36 + 3 unequal charges on the sphere S⁴ with the Yukawa repulsion exp(−2r)/r

39 classical particles lie on the unit sphere in ℝ⁵: 36 of kind A with charge q = 1 and 3 of kind B with charge q = 10. A pair at chord distance r has the energy qq′ times exp(−2r)/r. Enclose the lowest total energy E₀.

Bounds are rounded outwards (lower ones down, upper ones up). Unless stated otherwise, gaps come from the printed bounds.

Write exp(−2r)/r as f(t), with t = x·y = 1 − r²/2. The zonal polynomials of S⁴ are P₁ = t, P₂ = (5t² − 1)/4, P₃ = (7t³ − 3t)/4, P₄ = (21t⁴ − 14t² + 1)/8, … By the addition theorem, Σ_ij z_i z_j P_k(t_ij) ≥ 0 for any weights z.

First take z = q. Then any h = Σ c_k P_k ≤ f with c₁, c₂, … ≥ 0 gives E₀ ≥ [4356c₀ − 336h(1)]/2, as Σq = 66 and Σq² = 336. That is the Delsarte–Yudin problem for M = 363/28 ≈ 12.964 equal particles. If their low multipoles vanished, a particle's partners would have Σ t^j = M⟨t^j⟩ − 1, with the uniform average ⟨t^j⟩, that is −1, 1.5929, −1, 0.1112, … The best h of degree m touches f at the nodes t of their Gauss or Radau rule, with weights w, and proves 168 Σ w f. The table uses the unrounded t and w.
m | t (w) | f(t) | lower bound
1 | −0.084 (11.96) | 0.03576 | 71.8
2 | −1 (1.56), 0.054 (10.4) | 0.009158, 0.04644 | 83.5
3 | −0.697 (3.01), 0.122 (8.96) | 0.01364, 0.05332 | 87.1

A single h touches f at the same t for all pairs, whatever their charges. Instead give pairs of the kinds a and b their own h_ab = c_ab + Σ G_k[a, b] P_k ≤ f. If the matrices G_k are positive semidefinite, each multipole term T_k = ½ Σ_ij q_i q_j G_k[a_i, a_j] P_k(t_ij) is nonnegative, and E is a constant plus Σ_pairs qq′(f − h_ab) + Σ T_k. A certificate of degree 4, checked in interval arithmetic, is
h_AA = 0.073246 + 0.15768 P₁ + 0.16559 P₂ + 0.12413 P₃ + 0.05213 P₄
h_AB = 0.06028 + 0.10305 P₁ + 0.07328 P₂ + 0.02424 P₃ − 0.00461 P₄
h_BB = 0.048402 + 0.06735 P₁ + 0.03243 P₂ + 0.00474 P₃ + 0.00041 P₄
The G_k pass an exact positivity test, with determinants 4.5×10⁻⁷, 1.3×10⁻⁷, 8.0×10⁻⁷, 1.2×10⁻⁷. The constant is qq′c_ab for each pair, less ½q² Σ_k G_k[a, a] for each particle:
E₀ ≥ 630 × 0.073246 + 1080 × 0.06028 + 300 × 0.048402 − 18 × 0.49953 − 150 × 0.10493 = 101.03694.

Semidefinite programs give the best certificates. The middle columns are the dual optimum's nearest shell with at least 0.05 partners, as t (partners), and are uncertified.
degree | A around A | A around B | B around B | lower bound | seconds
1 | 0.033 (35) | −0.101 (36) | −0.247 (2) | 73.5 | 0.08
2 | 0.241 (29.12) | 0.02 (31.74) | −0.246 (2) | 87.8 | 0.1
4 | 0.511 (14.99) | 0.124 (26.89) | −0.224 (1.74) | 101.04 | 0.2
5 | 0.555 (12.26) | 0.17 (22.4) | −0.194 (2) | 102.826 | 0.2
6 | 0.558 (11.98) | 0.172 (22.19) | −0.185 (2) | 102.915 | 0.2
10 | 0.559 (11.96) | 0.171 (22.22) | −0.184 (2) | 102.916 | 0.5
18 | 0.559 (11.96) | 0.171 (22.22) | −0.184 (2) | 102.916 | 0.7

The best of 800 numerical descents has its nearest pairs in these ranges (up to four in a row).
pairs | t (partners) | energy of all such pairs
A around A | 0.64 to 0.27 (12.33), 0.21 to −0.34 (15.67), −0.41 to −0.45 (1.17), −0.51 to −0.84 (5.83) | 47.4357
A around B | 0.25 to 0.09 (23), −0.49 to −0.57 (12), −1 (1) | 47.5674
B around B | −0.22 to −0.24 (2) | 8.3242
So 102.916 ≤ E₀ ≤ 103.328. Relative to the correlation energy (the 78.90 saved over random positions), the gap is 21% with a single h of degree 3, and with matrices 38% at degree 1, 20% at 2, 2.9% at 4, 0.64% at 5, 0.52% at 6, 0.52% at 10 and 0.52% at 18.

From unrounded values, the last gap comes from f − h on AA pairs (46%), T₆ (18%), f − h on AB pairs (12%), T₅ (7%) and other terms, each no larger (17% in all). In the degree-18 certificate, the top eigenvectors of G₁, G₂, …, times the charges, weight a B 6.32, 4.09, 1.59, −0.67, −1.9, −1.31 times as much as an A, against the charge ratio 10.